Rydberg blockade on a king's graph with vacancies (18 atoms), at detuning Δ = 1

18 atoms sit on a square grid of spacing 1 (dots are empty):
  .  1  2  3  .  .
  4  5  6  7  .  8
  9 10 11 12 13  .
 14 15 16 17 18  .
A radius of 1.6 blockades 46 pairs. No such pair may be doubly excited. In units of half the Rabi frequency, H = −Σ σˣᵢ − Δk on the allowed configurations, where k counts excited atoms and Δ = 1. Bound the lowest energy E₀.

Bounds, including those on Hψ/ψ, ⟨k⟩ and the cliques' levels, are rounded outwards (lower ones down, upper ones up). Widths come from the printed bounds.

Keeping the blockade only inside the cliques {1,4,5}, {2,3,6,7}, {8}, {9,10,14,15}, {11,16}, {12,13,17,18} enlarges the space, which can only lower the energy. Each clique is then a superatom whose drive grows as √size, with lowest level −(1 + √(1 + 4×4))/2 > −2.562, −(1 + √(1 + 4×3))/2 > −2.303, −(1 + √(1 + 4×2))/2 = −2 and −(1 + √(1 + 4×1))/2 > −1.619, so E₀ ≥ −3×2.562 − 2.303 − 2 − 1.619 = −13.608.

Off-diagonal elements are ≤ 0, so E₀ ≥ min Hψ/ψ for any ψ > 0 (Barta). The N(k) configurations with k excitations leave at most F(k) atoms free to be excited. Take ψ = 0.77ᵏ. Then Hψ/ψ (last column) is lowest for an excited set that leaves the most free:
k | N | such a set | its free atoms | F | −k/0.77 − k − 0.77F ≥
0 | 1 | {} | {1…18} | 18 | −13.86
1 | 18 | {8} | {1…7,9,10,11,12,14…18} | 16 | −14.62
2 | 107 | {8,18} | {1…7,9,10,11,14,15,16} | 13 | −14.61
3 | 264 | {1,3,8} | {9,10,11,12,14…18} | 9 | −13.83
4 | 278 | {8,14,16,18} | {1…7} | 7 | −14.59
5 | 118 | {4,8,14,16,18} | {2,3,6,7} | 4 | −14.58
6 | 14 | {1,3,8,9,11,18} | {} | 0 | −13.8
So this ψ gives E₀ ≥ −14.62. From above, ψ = 0.85ᵏ weights the rows by N×0.7225ᵏ ≈ 1, 13.0, 55.9, 99.6, 75.8, 23.2, 1.99. The unrounded weights give ⟨k⟩ ≥ 3.160, so E₀ ≤ −(1 + 2/0.85)⟨k⟩ ≤ −10.59.

Now let ψ be any function of k. Barta gives E₀ ≥ −14.34 if every ratio r(k) = ψ(k+1)/ψ(k) has F(k)r(k) ≤ 14.34 − k − k/r(k−1). Rounding each down:
  r(0) = 14.34/18 → 0.7966
  r(1) = (14.34 − 1 − 1/0.7966)/16 → 0.7552
  r(2) = (14.34 − 2 − 2/0.7552)/13 → 0.7455
  r(3) = (14.34 − 3 − 3/0.7455)/9 → 0.8128
  r(4) = (14.34 − 4 − 4/0.8128)/7 → 0.7741
  r(5) = (14.34 − 5 − 5/0.7741)/4 → 0.7202
and finally 14.34 − 6 − 6/0.7202 ≈ 0.0090 ≥ 0. This is a tridiagonal eigenproblem with squared off-diagonals (k+1)F(k) = 18, 32, 39, 36, 35, 24. Rayleigh's upper bound replaces F(k) by its mean (k+1)N(k+1)/N(k), giving 18, 2²×107/18 ≈ 23.8, 3²×264/107 ≈ 22.2, 4²×278/264 ≈ 16.8, 5²×118/278 ≈ 10.6, 6²×14/118 ≈ 4.27.

Barta's and Rayleigh's bounds, each optimized separately, with parameters counted after symmetry and widths relative to the 5.4763 that driving provably gains below −6:
  ψ(k), from the two tridiagonal eigenvalues (6 parameters): [−14.3390, −10.6783], 67%
  a factor per excited atom (18 parameters): [−12.8654, −11.4153], 26%
  × a function of k (23 parameters): [−12.4848, −11.4242], 19%
  × a factor per free atom (37 parameters, 0.2 s): [−11.7521, −11.4701], 5.1%
  × pair factors at distance 2 in the blockade graph (86 parameters, 1 s): [−11.6432, −11.4724], 3.1%
  eigenvector (all 800 configurations): [−11.4764, −11.4763]

Eigenvectors also give E₀ ≥ −10.5893 at Δ = 0.75 and −12.4475 at 1.25. By concavity in Δ, the ground state's ⟨k⟩ lies between 4(11.4763 − 10.5893) = 3.548 and 4(12.4475 − 11.4763) = 3.8848.